Free energy of the six-state Potts ferromagnet on the square lattice

The infinite square lattice has a site at each integer (x,y). Bonds join sites that differ by (1,0) or (0,1). Each site has one of the colours a, b, c, d, e, f, and δᵢⱼ is 1 for equal colours and 0 otherwise. The Boltzmann weight has a factor 4^δᵢⱼ for each bond. Bound κ = lim Z^(1/N), where Z sums these weights on a rectangle of N sites with free boundaries. The free energy per site is −kT ln κ.

Bounds are rounded outwards (lower ones down, upper ones up), and the gaps between them come from the printed numbers.

Let λₙ and μₙ be the growth factors of Z per row on an open strip and on a cylinder, with rows of n sites. Building Z column by column instead uses a matrix S that is symmetric, because the weights are mirror symmetric. It is also positive semidefinite, by Schur's product theorem, since the matrix of weights along a bond of a row is. Rayleigh's principle for S, with half of a strip as trial vector, gives κ^(n−m) ≥ λₙ/λₘ for any m < n, and tr Sⁿ gives κⁿ ≤ μₙ (Calkin–Wilf).

Each growth factor is the top eigenvalue of a transfer matrix T. Rows equivalent under spatial symmetry or any permutation of the states form one class. Entry (i, j) sums the weights of all rows of class j that can follow one of class i.

Strip of 1, on a alone: λ₁ = 9.
Strip of 2, on aa, ab: T = [84 60; 48 69], so λ₂ = (153 + 9√145)/2 ≈ 130.69.
Cylinder of 2, joined both ways round, on aa, ab: T = [336 60; 192 69], so μ₂ = (405 + 27√161)/2 ≈ 373.80.
Strip of 3, on aaa, aab, aba, abc: T = [1104 960 120 300; 384 996 84 372; 384 672 165 372; 240 744 93 435] maps (37, 24, 21, 19) to (72108, 46944, 40869, 36954), so 36954/19 ≤ λ₃ ≤ 46944/24. Numerically, λ₃ ≈ 1951.3.
Cylinder of 3, on aaa, aab, abc: T = [4416 1440 300; 1536 1332 372; 960 1116 435] maps (39, 17, 12) to (200304, 87012, 61632), so 87012/17 ≤ μ₃ ≤ 61632/12. Numerically, μ₃ ≈ 5133.4.

Each eigenvalue lies between a Rayleigh quotient and the largest ratio (Tv)ᵢ/vᵢ of a positive vector (Collatz–Wielandt), and what follows uses those enclosures unrounded, or the exact values. The table takes the best m, and gives the least gap so far in ln κ over the estimated entropy, Δ ≈ 0.39 per site.
n | m | κ ≥ | κ ≤ | gap/Δ | time
2 | 1 | 14.5207 | 19.3338 | 73% | 0.02 s
3 | 2 | 14.9308 | 17.2506 | 37% | 0.02 s
4 | 3 | 15.1907 | 16.7141 | 25% | 0.08 s
5 | 4 | 15.4071 | 16.5342 | 18% | 0.5 s
6 | 5 | 15.6122 | 16.4662 | 14% | 4 s
7 | 6 | 15.8117 | 16.4388 | 10% | 29 s

The trial vector may also weight the states a, b, c, d, e, f along each side of the strip: (1, 3, 1, 1, 1, 1) lifts √(λ₃/λ₁) from 14.7243 to 16.4128, and (0, 1, 0, 0, 0, 0) lifts √(λ₅/λ₃) from 15.2985 to 16.4086.

Altogether 16.4128 ≤ κ ≤ 16.4388, so 2.7980 ≤ ln κ ≤ 2.7997.